Eleven impenetrable particles of unequal masses

Point particles of masses 3, 4, 1, 4, 1, 3, 3, 3, 4, 4 and 4 keep that order in a hard box of length 1. H = −Σ(1/mᵢ)∂ᵢ², and ψ vanishes at every contact, so this is a billiard in an 11-simplex. Bound its ground energy E, in units of π².

Bounds are rounded outwards (lower ones down, upper ones up). Percentages come from the printed bounds.

Equal masses m are free fermions with E = 506/m, and adding mass lowers E, so 253/2 ≤ E ≤ 506.

Let s₀, …, s₁₁ be the gaps. Their product φ is positive, and its local energy Hφ/φ, whose minimum is a lower bound (Barta), is 2/(3s₀s₁) + 1/(2s₁s₂) + 2/(s₂s₃) + 1/(2s₃s₄) + 2/(s₄s₅) + 2/(3s₅s₆) + 2/(3s₆s₇) + 2/(3s₇s₈) + 1/(2s₈s₉) + 1/(2s₉s₁₀) + 1/(2s₁₀s₁₁). Apply AM–GM with the weights (6, 2, 8, 2, 8, 3, 4, 4, 4, 3, 5)/49. The resulting monomial is least at s = (6, 8, 10, 10, 10, 11, 7, 8, 8, 7, 8, 5)/98, so π²E ≥ 8×49³/(5⁵·6⁶·7¹⁴·8⁵²·9³·10³⁰·11¹¹·12¹¹·16⁴·18⁶·20⁵)^(1/49), or E ≥ 120.6.

Dropping the kinetic energy of every (k + 1)-th particle turns it into a wall that may stand anywhere. A block between walls costs e/length², and by Hölder the blocks together cost at least (Σ∛e)³. Unequal blocks are triangles and tetrahedra, certified by finite elements. Their e and all cube roots are rounded down.

k | frozen particles | blocks' masses and e | cost
1 | 1, 3, 5, 7, 9, 11 | (4) 1/4; (4) 1/4; (3) 1/3; (3) 1/3; (4) 1/4 | (0.629 + 0.629 + 0.693 + 0.693 + 0.629)³ ≥ 35.06
1 | 2, 4, 6, 8, 10 | (3) 1/3; (1) 1; (1) 1; (3) 1/3; (4) 1/4; (4) 1/4 | (0.693 + 1 + 1 + 0.693 + 0.629 + 0.629)³ ≥ 100.1
2 | 1, 4, 7, 10 | (4, 1) 2.812; (1, 3) 3.111; (3, 4) 1.450; (4) 1/4 | (1.411 + 1.459 + 1.131 + 0.629)³ ≥ 99.25
2 | 2, 5, 8, 11 | (3) 1/3; (1, 4) 2.812; (3, 3) 5/3; (4, 4) 5/4 | (0.693 + 1.411 + 1.185 + 1.077)³ ≥ 83.22
2 | 3, 6, 9 | (3, 4) 1.450; (4, 1) 2.812; (3, 3) 5/3; (4, 4) 5/4 | (1.131 + 1.411 + 1.185 + 1.077)³ ≥ 110.8
3 | 1, 5, 9 | (4, 1, 4) 6.027; (3, 3, 3) 14/3; (4, 4) 5/4 | (1.819 + 1.671 + 1.077)³ ≥ 95.25
3 | 2, 6, 10 | (3) 1/3; (1, 4, 1) 10.34; (3, 3, 4) 4.237; (4) 1/4 | (0.693 + 2.178 + 1.618 + 0.629)³ ≥ 134.0
3 | 3, 7, 11 | (3, 4) 1.450; (4, 1, 3) 6.515; (3, 4, 4) 3.888 | (1.131 + 1.867 + 1.572)³ ≥ 95.44
3 | 4, 8 | (3, 4, 1) 6.896; (1, 3, 3) 7.330; (4, 4, 4) 7/2 | (1.903 + 1.942 + 1.518)³ ≥ 154.2

Each particle moves in k of its k + 1 rows, so E ≥ 35.06 + 100.1 ≥ 135.1, E ≥ (99.25 + 83.22 + 110.8)/2 ≥ 146.6 and E ≥ (95.25 + 134.0 + 95.44 + 154.2)/3 ≥ 159.6. From above, try Πsᵃ, with a power a for each gap.

gap | adjacent Σ1/m | a | Σ(1/m)/(2a − 1) | mean s
s₀ | 1/3 | 5/4 | 2/9 | 3.5/46.5 = 0.075
s₁ | 1/3 + 1/4 = 7/12 | 5/4 | 7/18 | 3.5/46.5 = 0.075
s₂ | 1/4 + 1 = 5/4 | 7/4 | 1/2 | 4.5/46.5 = 0.097
s₃ | 1 + 1/4 = 5/4 | 7/4 | 1/2 | 4.5/46.5 = 0.097
s₄ | 1/4 + 1 = 5/4 | 7/4 | 1/2 | 4.5/46.5 = 0.097
s₅ | 1 + 1/3 = 4/3 | 7/4 | 8/15 | 4.5/46.5 = 0.097
s₆ | 1/3 + 1/3 = 2/3 | 3/2 | 1/3 | 4/46.5 = 0.086
s₇ | 1/3 + 1/3 = 2/3 | 3/2 | 1/3 | 4/46.5 = 0.086
s₈ | 1/3 + 1/4 = 7/12 | 5/4 | 7/18 | 3.5/46.5 = 0.075
s₉ | 1/4 + 1/4 = 1/2 | 5/4 | 1/3 | 3.5/46.5 = 0.075
s₁₀ | 1/4 + 1/4 = 1/2 | 5/4 | 1/3 | 3.5/46.5 = 0.075
s₁₁ | 1/4 | 1 | 1/4 | 3/46.5 = 0.065

With Σ(2a + 1) = 46.5 and the fourth column's sum, Dirichlet's integral gives π²E ≤ 45.5×44.5×(277/60)/4. A polynomial factor improves on it:

degree | terms | E ≤ | excess over 159.6 | time
0 | 1 | 236.8 | 48% | 7 ms
1 | 12 | 233.8 | 46% | 9 ms
2 | 78 | 215.3 | 35% | 20 ms
3 | 364 | 209.9 | 32% | 0.4 s

So 159.6 ≤ E ≤ 209.9, where the lower bound is that of k = 3. The last trial state has the mean gaps (0.066, 0.078, 0.101, 0.101, 0.101, 0.103, 0.083, 0.082, 0.077, 0.074, 0.074, 0.060).